The one-dimensional exponential model of [Be–H]⁺

Four electrons on a continuous line repel by w(r) = exp(−r/2), in atomic units. Fixed nuclei of charges 4 and 1 at x = −3 and 3 attract each with v(x) = −4 exp(−|x + 3|/2) − exp(−|x − 3|/2). E is the lowest singlet, and E′ the lowest triplet. Nuclear repulsion is not included.

Bounds, including those on v and orbital energies, are rounded outwards (lower ones down, upper ones up). Gaps come from the printed numbers.

Cutting the line at ±14 with Neumann conditions can only lower E, and v ≥ −0.017 outside. With one, two, three or four electrons out there, their repulsion dropped and the rest bounded as below, the energy is at least −5.864 − 0.017 = −5.881, −5.110 − 2 × 0.017 = −5.144, −2.914 − 3 × 0.017 = −2.965 or −4 × 0.017 = −0.068. So a lower bound for |x| < 14 holds on the whole line, up to −5.881.

At the nuclei, v(−3) = −4 − exp(−3) = −4.050 and v(3) = −4 exp(−3) − 1 = −1.199. Inside the cuts, orbitals 1 to 6 have energies of at least −2.914, −1.685, −1.095, −0.838, −0.613, −0.361. Dropping w gives E ≥ −2 × 2.914 − 2 × 1.685 = −9.198.

A preliminary trial state gives E ≤ −6.43. Bazley's inequality w ≥ P[P(w + c)⁻¹P]⁻¹P − c holds for any projection P and shift c > 0. If P keeps the orbital products with energy under the cutoff −6.43 + 6c, all others stay at or above −6.43, and a finite matrix gives the bound. Projected singly, the pairs in the orbitals (1,1,2,2), even or odd under exchange, would trade means for harmonic means:
pair | number | ⟨w⟩ | 1/⟨1/(w + 0.1)⟩ − 0.1
(1,1) even | 1 | 0.729 | 0.685
(1,2) odd | 3 | 0.558 − 0.083 ≈ 0.475 | 0.428
(1,2) even | 1 | 0.558 + 0.083 ≈ 0.641 | 0.571
(2,2) even | 1 | 0.523 | 0.406
First order is about −9.198 + 0.729 + 3 × 0.475 + 0.641 + 0.523 ≈ −5.880. The cutoff −5.83 keeps 98 singlets and gives −6.472. The best trial state's main configurations in the first eight orbitals have these uncertified weights.
orbitals | energy | in that matrix's lowest state | in the best trial state
(1,1,2,4) | −2 × 2.914 − 1.685 − 0.838 = −8.351 | 0.7312 | 0.7269
(1,1,2,5) | −2 × 2.914 − 1.685 − 0.613 = −8.126 | 0.0960 | 0.0901
(1,1,2,3) | −2 × 2.914 − 1.685 − 1.095 = −8.608 | 0.0640 | 0.0647
(1,1,4,4) | −2 × 2.914 − 2 × 0.838 = −7.504 | 0.0222 | 0.0235
(1,1,2,2) | −2 × 2.914 − 2 × 1.685 = −9.198 | 0.0189 | 0.0200
(1,1,2,6) | −2 × 2.914 − 1.685 − 0.361 = −7.874 | 0.0196 | 0.0185
(1,1,4,5) | −2 × 2.914 − 0.838 − 0.613 = −7.279 | 0.0130 | 0.0146
all others | – | 0.0351 | 0.0417

Rayleigh–Ritz with walls at ±14 gives upper bounds, and gaps are relative to w's effect, 2.76.
c | cutoff | Neumann states | lower | upper | gap | time
0.1 | −5.83 | 98 | −6.472 | −6.438 | 1.2% | 0.12 s
0.3 | −4.63 | 318 | −6.453 | −6.440 | 0.47% | 0.24 s
0.5 | −3.43 | 886 | −6.4472 | −6.4411 | 0.22% | 0.69 s
So −6.4472 ≤ E ≤ −6.4411. Removing electrons in turn (the least spin is lowest, by Lieb–Mattis) leaves [Be–H]²⁺ in [−5.8614, −5.8593], costing 0.5797 to 0.5879, then [Be–H]³⁺ in [−5.10988, −5.10973], costing 0.74942 to 0.75167, then [Be–H]⁴⁺ in [−2.91337, −2.91335], costing 2.19636 to 2.19653.

The same method encloses the other state.
state | bound without w (inside the cuts) | main orbitals and weight | lower | upper | minus E
lowest triplet | −8.608 | (1,1,2,4), 69% | −6.4422 | −6.4361 | [−0.0011, 0.0111]

Moving the two nuclei gives:
distance | nuclear repulsion | that plus E | E′ − E (≥ 0 by Lieb–Mattis)
5 | 4w(5) = 0.3283 | [−6.270, −6.257] | [0.010, 0.035]
5.5 | 4w(5.5) = 0.2557 | [−6.260, −6.247] | [0, 0.024]
6 | 4w(6) = 0.19915 | [−6.2481, −6.2419] | [0, 0.0111]
6.5 | 4w(6.5) = 0.1551 | [−6.251, −6.237] | [0, 0.016]
7.5 | 4w(7.5) = 0.0941 | [−6.248, −6.234] | [0, 0.015]